The zero-point energy of springs on an infinite decorated chain of three sites per cell

Each site has a position x and a momentum p = −i∂/∂x. H is the sum of h over all shifts of the site numbers by multiples of 3. Enclose the ground-state energy per cell, e₀, for
  (a) 2h = p₁² + p₂² + p₃² + 4x₁² + 4x₂² + 4x₃² + (x₁ − x₂)² + (x₁ − x₃)² + (x₂ − x₄)² + (x₂ − x₅)² + (x₃ − x₆)²
  (b) 2h = p₁² + p₂² + p₃² + 2x₁² + 2x₂² + 2x₃² + 3(x₁ − x₂)² + 3(x₁ − x₃)² + 4(x₂ − x₄)² + 3(x₂ − x₅)² + 4(x₃ − x₆)²

Bounds are rounded outwards (lower ones down, upper ones up), and the rounded matrix W has its diagonal lowered where the proof needs it. Percentages come from the rounded numbers as printed.

(a) The potential is xᵀKx/2, with K = {K₁₁ = 7, K₁₂ = −1, K₁₃ = −1, K₂₂ = 8, K₂₄ = −1, K₂₅ = −1, K₃₃ = 7, K₃₆ = −1}, symmetric and periodic, with traces taken per cell. Dropping the springs gives e₀ ≥ 3, and a product of Gaussians gives e₀ ≤ ½Σ√Kᵢᵢ = √2 + √7 ≤ 4.0600. The exact answer is ½ tr √K, so let W be a rounded, symmetric √K. With A = ∇ + Wx and R = K − W², 2H = A†·A + ΣWᵢᵢ + xᵀRx. If R is diagonally dominant then R ⪰ 0, and ½ tr W is a lower bound. The energy of the state exp(−xᵀWx/2) exceeds that by ¼ tr(RW⁻¹), which is at most (tr R)/(4w) if W ⪰ w > 0.

Take W = {W₁₁ = 2.5, W₁₂ = −0.2, W₁₃ = −0.2, W₂₂ = 2.7, W₂₄ = −0.2, W₂₅ = −0.2, W₃₃ = 2.5, W₃₆ = −0.2}.
Then R = {R₁₁ = 0.63, R₁₄ = −0.04, R₁₅ = −0.04, R₁₆ = −0.04, R₂₂ = 0.55, R₂₃ = −0.04, R₂₅ = 0.04, R₂₆ = −0.04, R₂₇ = −0.04, R₂₈ = −0.04, R₃₃ = 0.63, R₃₄ = −0.04, R₃₉ = −0.04}, whose diagonal dominates by 0.39, 0.23, 0.39. So e₀ ≥ 3.85. Gershgorin's discs give w = 1.9, and e₀ ≤ 3.85 + 1.81/(4·1.9) = 3107/760 ≤ 4.0882, which does not improve on the earlier upper bound.

Take W = {W₁₁ = 2.56, W₁₂ = −0.2, W₁₃ = −0.2, W₂₂ = 2.72, W₂₄ = −0.2, W₂₅ = −0.18, W₃₃ = 2.56, W₃₆ = −0.2}.
Then R = {R₁₁ = 0.3264, R₁₂ = 0.02, R₁₃ = 0.024, R₁₄ = −0.04, R₁₅ = −0.036, R₁₆ = −0.04, R₂₂ = 0.4568, R₂₃ = −0.04, R₂₄ = 0.02, R₂₅ = −0.0608, R₂₆ = −0.04, R₂₇ = −0.036, R₂₈ = −0.0324, R₃₃ = 0.3264, R₃₄ = −0.04, R₃₆ = 0.024, R₃₉ = −0.04}, whose diagonal dominates by 0.0304, 0.0784, 0.0144. So e₀ ≥ 3.92. Gershgorin's discs give w = 1.96, and e₀ ≤ 3.92 + 1.1096/(4·1.96) ≤ 4.0616, which does not improve on the earlier upper bound.

Hence 3.92 ≤ e₀ ≤ 4.0600, a gap of 13% of the upper bound on what the springs add (4.06 − 3 = 1.06). Numerically (uncertified) e₀ ≈ 4.0263, so the lower bound has 76% of the slack.

(b) Now K = {K₁₁ = 12, K₁₂ = −3, K₁₃ = −3, K₂₂ = 15, K₂₄ = −4, K₂₅ = −3, K₃₃ = 13, K₃₆ = −4}. Without springs, e₀ ≥ 3√2/2 ≥ 2.1213, and a product of Gaussians gives e₀ ≤ ½Σ√Kᵢᵢ = √3 + √13/2 + √15/2 ≤ 5.4714.

Keeping only the diagonal and the bonds, take W = {W₁₁ = 2.9, W₁₂ = −0.5, W₁₃ = −0.5, W₂₂ = 3.3, W₂₄ = −0.6, W₂₅ = −0.5, W₃₃ = 3, W₃₆ = −0.6}.
Then R = {R₁₁ = 2.73, R₁₂ = −0.2, R₁₃ = −0.05, R₁₄ = −0.3, R₁₅ = −0.25, R₁₆ = −0.3, R₂₂ = 3, R₂₃ = −0.25, R₂₄ = −0.53, R₂₆ = −0.3, R₂₇ = −0.3, R₂₈ = −0.25, R₃₃ = 3.03, R₃₄ = −0.3, R₃₆ = −0.4, R₃₉ = −0.36}, whose diagonal dominates by 0.2, 0.67, 0.31. So e₀ ≥ 4.6. Gershgorin's discs give w = 1.2, and e₀ ≤ 4.6 + 8.76/(4·1.2) = 6.425, which does not improve on the earlier upper bound.

Keeping only the entries with |i − j| ≤ 6, take W = {W₁₁ = 3.16, W₁₂ = −0.48, W₁₃ = −0.46, W₁₄ = −0.06, W₁₅ = −0.04, W₁₆ = −0.06, W₁₇ = −0.02, W₂₂ = 3.56, W₂₃ = −0.04, W₂₄ = −0.6, W₂₅ = −0.46, W₂₆ = −0.06, W₂₇ = −0.04, W₂₈ = −0.04, W₃₃ = 3.26, W₃₄ = −0.06, W₃₅ = −0.02, W₃₆ = −0.6, W₃₇ = −0.02, W₃₉ = −0.06}.
Then R = {R₁₁ = 1.1936, R₁₂ = −0.1328, R₁₃ = −0.1836, R₁₄ = −0.0108, R₁₅ = −0.0284, R₁₆ = 0.0464, R₁₇ = 0.0668, R₁₈ = −0.0508, R₁₉ = −0.0788, R₁,₁₀ = −0.0052, R₁,₁₁ = −0.0024, R₁,₁₂ = −0.0048, R₁,₁₃ = −0.0004, R₂₂ = 1.3008, R₂₃ = −0.072, R₂₄ = −0.2712, R₂₅ = −0.096, R₂₆ = 0.0576, R₂₇ = −0.0764, R₂₈ = 0.0288, R₂₉ = −0.122, R₂,₁₀ = −0.058, R₂,₁₁ = −0.0384, R₂,₁₂ = −0.0084, R₂,₁₃ = −0.0024, R₂,₁₄ = −0.0016, R₃₃ = 1.4204, R₃₄ = 0.0276, R₃₅ = 0.0288, R₃₆ = −0.2196, R₃₇ = 0.0384, R₃₈ = −0.0372, R₃₉ = 0.0172, R₃,₁₀ = −0.0188, R₃,₁₁ = −0.0028, R₃,₁₂ = −0.0732, R₃,₁₃ = −0.0016, R₃,₁₅ = −0.0036}, whose diagonal dominates by 0.0048, 0.02, 0.0644. So e₀ ≥ 4.99. Gershgorin's discs give w = 1.22, and e₀ ≤ 4.99 + 3.9148/(4·1.22) ≤ 5.7923, which does not improve on the earlier upper bound.

Hence 4.99 ≤ e₀ ≤ 5.4714, a gap of 14% of the upper bound on what the springs add (5.4714 − 2.1213 = 3.3501). Numerically e₀ ≈ 5.2793, so the lower bound has 60% of the slack.